The two lowest ⁴S levels of Si¹¹⁺, by Lehmann's method

Si¹¹⁺ has three electrons around a clamped point nucleus of charge Z = 14. In the continuum, H = Σᵢ(pᵢ²/2 − 14/rᵢ) + Σᵢ<ⱼ 1/rᵢⱼ hartree. The sector ⁴S has spin 3/2, L = 0 and even parity, with multiplets at E₁ ≤ E₂ ≤ …. Enclose E₁ and E₂.

Bounds and ranges are rounded outwards (lower ends down, upper ends up), with c and η rounded up. Gaps and the last table's ranges come from the printed numbers.

For a large nuclear charge Z, first-order perturbation theory gives:
order as Z → ∞ | configuration | energy | at Z = 14
1 | 93.8% 1s2s3s and 6.2% 1s2p3p | −(49/72)Z² + 0.3539Z | −128.43
2 | 93.8% 1s2p3p and 6.2% 1s2s3s | −(49/72)Z² + 0.4242Z | −127.45
3 | 97.4% 1s2s4s and 2.6% 1s2p4p | −(21/32)Z² + 0.2909Z | −124.55

Lehmann's method needs a proved count of the ⁴S levels below some ρ. Bazley's inequality 1/r₁₂ ≥ P(P r₁₂ P)⁻¹P gives solvable Hamiltonians below H, where P projects on pairs from a set of hydrogenic and compact Slater-type orbitals. All omitted orbitals of each l are lowered to the first of them (marked ≥) and feel no repulsion, so the lowest state that uses one is infinitely degenerate, and caps every bound.
orbitals | states | cap (core + omitted orbitals) | E₁ ≥ | E₂ ≥ | E₃ ≥
no repulsion | – | – | −133.389 | −133.389 | −128.625
1s–4s, 2p–4p | 16 | ³S + ≥5s at −124.079 | −128.989 | −128.264 | −125.059
1s–5s, 2p–5p + 5 compact | 155 | ³S + ≥6s at −122.657 | −128.616 | −127.808 | −124.725
1s–5s, 2p–5p + 25 compact | 1637 | ³S + ≥6s at −122.643 | −128.581 | −127.695 | −124.675
1s–8s, 2p–5p + 25 compact | 2064 | ³P° + ≥6p at −122.143 | −128.581 | −127.695 | −124.674

From above, 450 Gaussians exp(−Σ aᵢⱼ rᵢ·rⱼ), projected on ⁴S, give E₁ ≤ −128.576105 and E₂ ≤ −127.68420. E₁ and E₂ are at least 0.88 apart; E₂ and E₃ are at least 3.0 apart. So exactly two levels lie below ρ = −124.674.

If (H − x)(H − ρ)/(H + c) is negative on a j-dimensional trial space, with H + c > 0, at least j levels lie between x and ρ. For normalized Ritz vectors ψᵢ with values Uᵢ, the inverse is needed only on Rᵢ = (H − Uᵢ)ψᵢ, and only from above (Goerisch). Split H into kinetic and potential energy, T + V. In this sector H ≥ −128.581, so a dilation gives 0.85T + V ≥ −128.581/0.85. Hence H + c ≥ 0.15(T + 40) for c = 157.3 ≥ 0.15 × 40 + 128.581/0.85. Heat kernels then give a matrix η ≥ ⟨Rᵢ,(T + 40)⁻¹Rⱼ⟩. As (ρ + c)/0.15 ≤ 218, level i loses about 218ηᵢᵢ/(ρ − Uᵢ) while that is well below the spacings. Otherwise a higher vector's loss can drag down the levels beneath it. The proved bounds solve the whole 2×2 problem, in ball arithmetic.
10 Gaussians (0.6 s): U = −128.329, −124.438. The last isn't below ρ, so this count gives no lower bound.
30 Gaussians (1.7 s):
  U₁ = −128.550, ‖R₁‖² = 1720, η₁₁ = 0.0187, proved E₁ ≥ −131.08
  U₂ = −127.610, ‖R₂‖² = 2440, η₂₂ = 0.0504, proved E₂ ≥ −129.39
80 Gaussians (4.4 s):
  U₁ = −128.572, ‖R₁‖² = 1060, loss ≈ 218 × 0.00325/3.90 = 0.18, proved E₁ ≥ −128.753
  U₂ = −127.679, ‖R₂‖² = 1030, loss ≈ 218 × 0.00452/3.01 = 0.33, proved E₂ ≥ −128.004
200 Gaussians (17 s):
  U₁ = −128.57599, ‖R₁‖² = 190, loss ≈ 218 × 1.32×10⁻⁴/3.90 = 0.0074, proved E₁ ≥ −128.58337
  U₂ = −127.6839, ‖R₂‖² = 298, loss ≈ 218 × 3.27×10⁻⁴/3.01 = 0.024, proved E₂ ≥ −127.7076
450 Gaussians (88 s):
  U₁ = −128.576105, ‖R₁‖² = 95.3, loss ≈ 218 × 1.20×10⁻⁵/3.90 = 6.7×10⁻⁴, proved E₁ ≥ −128.576773
  U₂ = −127.68420, ‖R₂‖² = 94.6, loss ≈ 218 × 3.37×10⁻⁵/3.01 = 0.0024, proved E₂ ≥ −127.68664

Lower bounds with 450 Gaussians, and gaps relative to binding energies of about 8.66 and 7.77:
method | E₁ | E₂
comparison Hamiltonian | −128.581 (0.057%) | −127.695 (0.14%)
Lehmann without the weight 1/(H + c) | −159.2 (354%) | −153.0 (326%)
one vector, ρ = the next comparison level | −128.57871 (0.030%) | −127.68664 (0.031%)
one vector, ρ = the bound just proved for the level above | −128.57869 (0.030%) | −127.68664 (0.031%)
both vectors together | −128.576773 (0.0077%) | −127.68664 (0.031%)
For E₁, moving ρ from −127.695 to −124.674 by including the higher vector narrows the gap by a factor of 3.9.

The ⁴S continuum starts at the lowest ³S level of Si¹²⁺, which a separate calculation puts in [−119.91680, −119.91677]. The best enclosures follow, with each binding energy also written as 72/ν². The last two columns are the trial states', and uncertified.
i | Eᵢ | Eᵢ − E₁ | binding | ν | ⟨Σrᵢ⟩ | repulsion
1 | [−128.576773, −128.576105] | 0 | [8.65930, 8.66001] | [2.88341, 2.88354] | 1.59 | 4.669
2 | [−127.68664, −127.68420] | [0.8894, 0.8926] | [7.7674, 7.7699] | [3.04409, 3.04459] | 1.50 | 5.467